Weighted clusters for the spin-1/2 Heisenberg model in a field on an eight-coordinated cubic net, J = (0.2, 1), h = 1.5

Spins 1/2 sit on an infinite eight-coordinated cubic net. Its 3D cell has six sites (A1 to A6), and A4(−1,0,0) is A4 shifted by (−1,0,0) cells. Each cell's 24 bonds form two symmetry classes:
class 1, J₁ = 0.2: A1–A2, A1–A4(−1,0,0), A1–A5, A1–A6, A2–A3(0,−1,0), A2–A4(1,0,0), A2–A5, A3–A4(1,1,0), A3–A5(0,−1,0), A3–A6(0,−1,−2), A4–A6(1,0,0), A5–A6(0,0,−2) (making separate nets)
class 2, J₂ = 1: A1–A2(−1,0,0), A1–A4, A1–A5(0,0,1), A1–A6(0,0,−1), A2–A3, A2–A4, A2–A5(0,−1,0), A3–A4(0,0,−1), A3–A5, A3–A6(1,0,−1), A4–A6(0,−1,−1), A5–A6(0,0,−1) (making a connected net)
H = Σ J Sᵢ·Sⱼ − h Σ Sᶻᵢ counts each bond once, with h = 1.5 and ħ = 1. Bound the ground-state energy per site, e.

Bounds are rounded outwards (lower ones down, upper ones up), and a tiny safety margin can shift even round values. Unless stated otherwise, gaps and percentages come from the printed numbers.

Let c₁, c₂ be the means of ⟨S·S⟩ over each class and m that of ⟨Sᶻ⟩ over the sites. Then e = 0.4 c₁ + 2c₂ − 1.5 m. Let each bond take the field 0.3125 |J| from each end. One bond splits by its total Sᶻ, with levels −0.15, 0.05, −0.0125, 0.1125 in class 1; −0.75, 0.25, −0.0625, 0.5625 in class 2. Term by term, e ≥ −2 × 0.15 − 2 × 0.75 = −1.8000.

Any state bounds e from above. These repeat a unit along the given cell vectors, perhaps with commuting or disjoint gates on top, so that interval arithmetic can evaluate them on the infinite lattice.
optimized unit | repeated by | e ≤
twelve unentangled spins | (1,1,0) (1,0,1) (0,1,1) | −0.5406
twelve spins with 48 commuting gates exp(−iθSᶻSᶻ), one a bond, in local axes | (1,1,0) (1,0,1) (0,1,1) | −0.6601
one 14-site and one 10-site cluster | (2,2,0) (1,0,1) (0,1,1) | −0.6361
two 12-site clusters joined by six 4-site gates | (1,2,1) (1,0,1) (1,0,−1) | −0.6833

For Anderson's cluster bound, spread one cell's total couplings, 2.4 for c₁, 12 for c₂ and −9 for m, over the matching terms in a cluster, to make an operator W. Averaged over its symmetry copies, ⟨W⟩ = 6e in the ground state, so e ≥ λ/6 for its lowest eigenvalue λ. The weights can be tuned, and other terms added with weights that cancel over equivalent places, since neither changes that average. These are six of 50 clusters tried with tuned weights, each the best trade-off of bound and simplicity in its size range, except V, picked as a weaker contrast:
I, A1 with four of its eight neighbours: A1, A4, A2(−1,0,0), A5(0,0,1), A6(0,0,−1)
II, A1 with four of its eight neighbours and two further sites: A1, A4, A2(−1,0,0), A5(0,0,1), A6(0,0,−1), A3(−1,0,0), A3(0,0,1)
III, a triangle with six of its 15 neighbours: A1, A2, A4, A3(0,0,1), A6(0,−1,−1), A5(0,−1,0), A5(0,0,1), A1(1,0,0), A2(−1,0,0)
IV, a class-2 square with eight of its 16 neighbours: A1, A4, A3(0,0,1), A5(0,0,1), A2, A6, A2(−1,0,0), A2(0,0,1), A6(1,0,0), A6(0,0,−1), A2(0,1,1), A6(0,−1,−1)
V, a class-1 triangle with nine of its 15 neighbours: A1, A2, A5, A3, A4, A6(0,0,−1), A1(1,0,0), A1(0,0,−1), A2(−1,0,0), A2(0,1,0), A5(0,−1,0), A5(0,0,1)
VI, a triangle with eleven of its 15 neighbours: A1, A2, A4, A5, A3, A6(0,0,−1), A5(0,−1,0), A5(0,0,1), A3(0,0,1), A6(0,−1,−1), A1(1,0,0), A2(−1,0,0), A6(1,0,0), A3(−1,−1,0)

The table has certified lower bounds on e, with the number of free weights in brackets. The gap is from a row's best bound to the best trial state's energy, relative to that energy's magnitude, 0.6833.
cluster | sites | bonds by class | equal weights | tuned weights | added pair terms | added three-site terms | gap | seconds
I | 5 | 2+4 | −1.1001 | −0.7590 (1) | none free | none free | 11% | 0.2
II | 7 | 2+8 | −0.8992 | −0.7548 (3) | −0.7534 (7) | −0.7524 (14) | 10% | 1
III | 9 | 4+10 | −0.9015 | −0.7518 (10) | −0.7462 (30) | −0.7404 (100) | 8.4% | 5
IV | 12 | 8+12 | −0.9444 | −0.7275 (2) | −0.7194 (6) | −0.7176 (15) | 5.0% | 6
V | 12 | 9+12 | −1.0304 | −0.7430 (4) | −0.7398 (10) | −0.7371 (26) | 7.9% | 10
VI | 14 | 12+16 | −0.9166 | −0.7304 (20) | −0.7211 (88)* | not run | 5.5% | 75
A * marks a search that stopped early. On IV, tuned weights close 83% of the gap from −0.9444, added pair terms 3.1% and added three-site terms 0.69%.

Number the sites of IV from 1 to 12. Each row's terms share its weight evenly.
for | terms | equal weight | mean in a ground state of that W | tuned weight
c₁ | 1–5, 1–6, 2–7, 2–9, 3–11, 3–12, 4–8, 4–10 | 2.4 | 0.001 | 2.4
c₂ | 1–2, 1–4, 2–3, 3–4 | 4 | −0.088 | 6.5
c₂ | 1–7, 1–10, 2–5, 2–12, 3–8, 3–9, 4–6, 4–11 | 8 | −0.477 | 5.5
m | 1, 2, 3, 4 | −3 | −0.130 | −7.36
m | 5, 6, 7, 8, 9, 10, 11, 12 | −6 | 0.315 | −1.64
Equal weights let c₂ be −0.477 on 1–7 but −0.088 on the equivalent 1–2. Tuning gives these two terms the weights 0.69 and 1.6, and both means become −0.302 in a mixture of the tuned W's lowest states. For total Sᶻ = −1, 0, 1, 2, 3, W's lowest levels are −4.3305, −4.3565, −4.3651, −4.3645, −4.3408, and no other sector goes below the least of them. With these rounded weights, interval Cholesky factorization proves W ≥ −4.3651, so e ≥ −0.7276. The table's −0.7275 comes from a separate certificate, with the weights tuned to seven decimals.

That optimum still tells apart operators that the lattice makes equivalent. Added terms equalize the sets (a) and (b) in turn, each the best of up to four tried, using two of the four further free weights.
set | added terms | mean just before its turn | weight
(a) | SˣSˣ + SʸSʸ on 1–3, 2–4 | 0.155 | −1.11
(a) | SˣSˣ + SʸSʸ on 5–12, 6–11, 7–10, 8–9 | 0.258 | 1.11
(b) | Sᶻ₁Sᶻ₂, Sᶻ₁Sᶻ₄, Sᶻ₂Sᶻ₃, Sᶻ₃Sᶻ₄ | −0.058 | 2.43
(b) | Sᶻ₁Sᶻ₇, Sᶻ₁Sᶻ₁₀, Sᶻ₂Sᶻ₁₂, Sᶻ₃Sᶻ₉, Sᶻ₄Sᶻ₆, Sᶻ₂Sᶻ₅, Sᶻ₃Sᶻ₈, Sᶻ₄Sᶻ₁₁ | −0.067 | −2.43
The five earlier weights are now 2.4, 5, 7, −7.33, −1.67. With this rounding, W ≥ −4.3173, so e ≥ −0.7196, a gain of 0.008. With unrounded weights, the two steps bring 69% and 31% of the gain. The table's −0.7194 comes from a separate certificate, with all six free weights tuned to seven decimals.

The best lower bound is the table's entry for IV with added three-site terms, whose certificate isn't printed. So −0.7176 ≤ e ≤ −0.6833, which is 0.1427 to 0.1770 below the unentangled state's −0.5406. Diagonalizing 12 sites with periods (1,1,0) (1,0,1) (0,1,1) gives an uncertified −0.7058.
uncertified mean | optimum of cluster IV | best trial state | difference × coefficient in e
c₁ | 0.1556 | 0.1768 | 0.0085
c₂ | −0.2925 | −0.2764 | 0.0322
m | 0.1299 | 0.1342 | −0.0065
The last column adds up to 0.0342, which differs from cluster IV's gap of 0.0343 owing to rounding.

Retuning cluster IV, without added terms, at other values of h gives these bounds, beside its uncertified means:
h | e ≥ | c₁ | c₂ | m
0 | −0.6378 | 0.20 | −0.36 | 0.00
0.5 | −0.6455 | 0.19 | −0.35 | 0.04
1 | −0.6753 | 0.19 | −0.33 | 0.08
2 | −0.8053 | 0.18 | −0.26 | 0.18
2.5 | −0.9106 | 0.17 | −0.19 | 0.24
3.5 | −1.2008 | 0.22 | −0.02 | 0.36
Used as a trial state at another h, the original ground state has energy e + (−m)(h − 1.5), which can't be below that row's bound. Since e ≤ −0.6833, h = 2.5 gives m ≤ (−0.9106 + 0.6833)/(−1) ≤ 0.228 and h = 0.5 gives m ≥ (−0.6455 + 0.6833)/1 ≥ 0.037.